A strict-correlation bound on the ground state of four electrons hopping on 9 sites of a simple cubic lattice

A finite lattice model has four spin-polarized electrons, at most one per site. The sites are A (0,0,0), B (1,0,0), C (0,1,0), D (1,1,0), E (1,2,0), F (1,0,1), G (0,1,1), H (1,1,1), J (1,1,2). The softened Coulomb pair energy 120/(r + 2) is rounded to w = 40, 35, 32, 30, 28, 27 at squared distances r² = 1, 2, 3, 4, 5, 6. A uniform field, adding 8 per unit of the first coordinate, gives the rounded site energies v = A 0, B 8, C 0, D 8, E 8, F 8, G 0, H 8, J 8. With n_i counting the particles on site i, the Hamiltonian is Ĥ = T + Σ v_i n_i + W, where W is the total repulsion and T hops with amplitude −t = −5 along the bonds AB, AC, BD, BF, CD, CG, DE, DH, FH, GH, HJ. E₀ is its lowest eigenvalue.

Bounds are rounded outwards (lower ones down, upper ones up). Gaps come from the printed numbers.

The pair energies are
   B  C  D  E  F  G  H  J
A 40 40 35 28 35 35 32 27
B    35 40 30 40 32 35 28
C       40 35 32 40 35 28
D          40 35 35 40 30
E             28 32 35 28
F                35 40 35
G                   40 35
H                      40

Upper bounds. Without hopping, the best configuration (list of occupied sites) is AEGJ, with repulsion 28 + 35 + 27 + 32 + 28 + 35 = 185 and site energy 16, so E₀ ≤ 201. A trial vector from diagonalizing 126 states gives E₀ ≤ 187.957, with ⟨n⟩ = A 0.71, B 0.25, C 0.41, D 0.14, E 0.87, F 0.05, G 0.55, H 0.11, J 0.90 (rounding makes them total 3.99). Gaps are relative to the 13.043 that hopping gains.

Lower bounds. For any potential u, Ĥ = (T + Σ (v_i + u_i) n_i) + (W − Σ u_i n_i). The first part describes free fermions, and is at least the sum of its lowest filled levels, which are rounded down here. The second is classical, and is at least its minimum over the 126 configurations.
1. Take u = 0. The filled levels sum to −10.027 − 2.695 − 0.713 + 2.702 = −10.733. The classical minimum is 181, at ABEJ (tied with AEFJ). So E₀ ≥ 170.267 (gap 136%).
2. Take u = −v, which leaves bare hopping. The filled levels sum to −13.974 − 6.414 − 5.000 − 3.691 = −29.079. The classical minimum is 185 + 16 = 201, at AEGJ. So E₀ ≥ 171.921 (gap 123%).
3. Take the mean field of the trial occupations, Σ_{j≠i} w_ij ⟨n_j⟩, rounded and shifted: u = (12, 31, 34, 46, 3, 40, 28, 50, 0). The filled levels sum to 7.476 + 9.825 + 10.491 + 24.718 = 52.510. The classical minimum is 222 − 170 = 52, at CDFH. So E₀ ≥ 104.510 (gap 640%).
4. Maximize over u, which is Kohn–Sham theory with the strictly correlated functional, and round: u = (8, 6, 13, 13, 1, 8, 12, 17, 0). The filled levels sum to 0.552 + 5.950 + 7.331 + 8.337 = 22.170. The classical minimum is 186 − 22 = 164, at ACEJ (tied with 10 others). So E₀ ≥ 186.170 (gap 14%).

Before u is rounded, mixtures of the free ground states and of the classical minima share one density, A 0.61, B 0.36, C 0.42, D 0.18, E 0.81, F 0.12, G 0.55, H 0.14, J 0.81 (uncertified). The determinant of the filled levels is itself a trial state, with energy at most 188.9. The gap of 1.787 has two sources: the trial vector lies 0.578 above step 4's sum of levels and 1.209 above its classical minimum. Eight of the vector's likeliest configurations are
configuration | repulsion W | Σu | W − Σu above its minimum | probability
AEGJ | 28 + 35 + 27 + 32 + 28 + 35 = 185 | 21 | 0 | 0.299
ACEJ | 40 + 28 + 27 + 35 + 28 + 28 = 186 | 22 | 0 | 0.201
BCEJ | 35 + 30 + 28 + 35 + 28 + 28 = 184 | 20 | 0 | 0.093
BEGJ | 30 + 32 + 28 + 32 + 28 + 35 = 185 | 19 | 2 | 0.089
ADGJ | 35 + 35 + 27 + 35 + 30 + 35 = 197 | 33 | 0 | 0.050
AEGH | 28 + 35 + 32 + 32 + 35 + 40 = 202 | 38 | 0 | 0.027
ACDJ | 40 + 35 + 27 + 40 + 28 + 30 = 200 | 34 | 2 | 0.025
AEHJ | 28 + 32 + 27 + 35 + 28 + 40 = 190 | 26 | 0 | 0.022

Changing the hopping, with u optimized anew and each gap relative to that hopping's gain:
t | E₀ ≥, with u = 0 | E₀ ≥, best u | E₀ ≤ | gap
1 | 186.4 | 199.890 | 199.975 | 8.3%
2 | 183.3 | 197.542 | 197.870 | 10%
5 | 170.2 | 186.170 | 187.957 | 14%
8 | 153.9 | 171.40 | 174.53 | 12%
20 | 85.1 | 106.07 | 109.61 | 3.9%
80 | −263.3 | −240.31 | −236.77 | 0.81%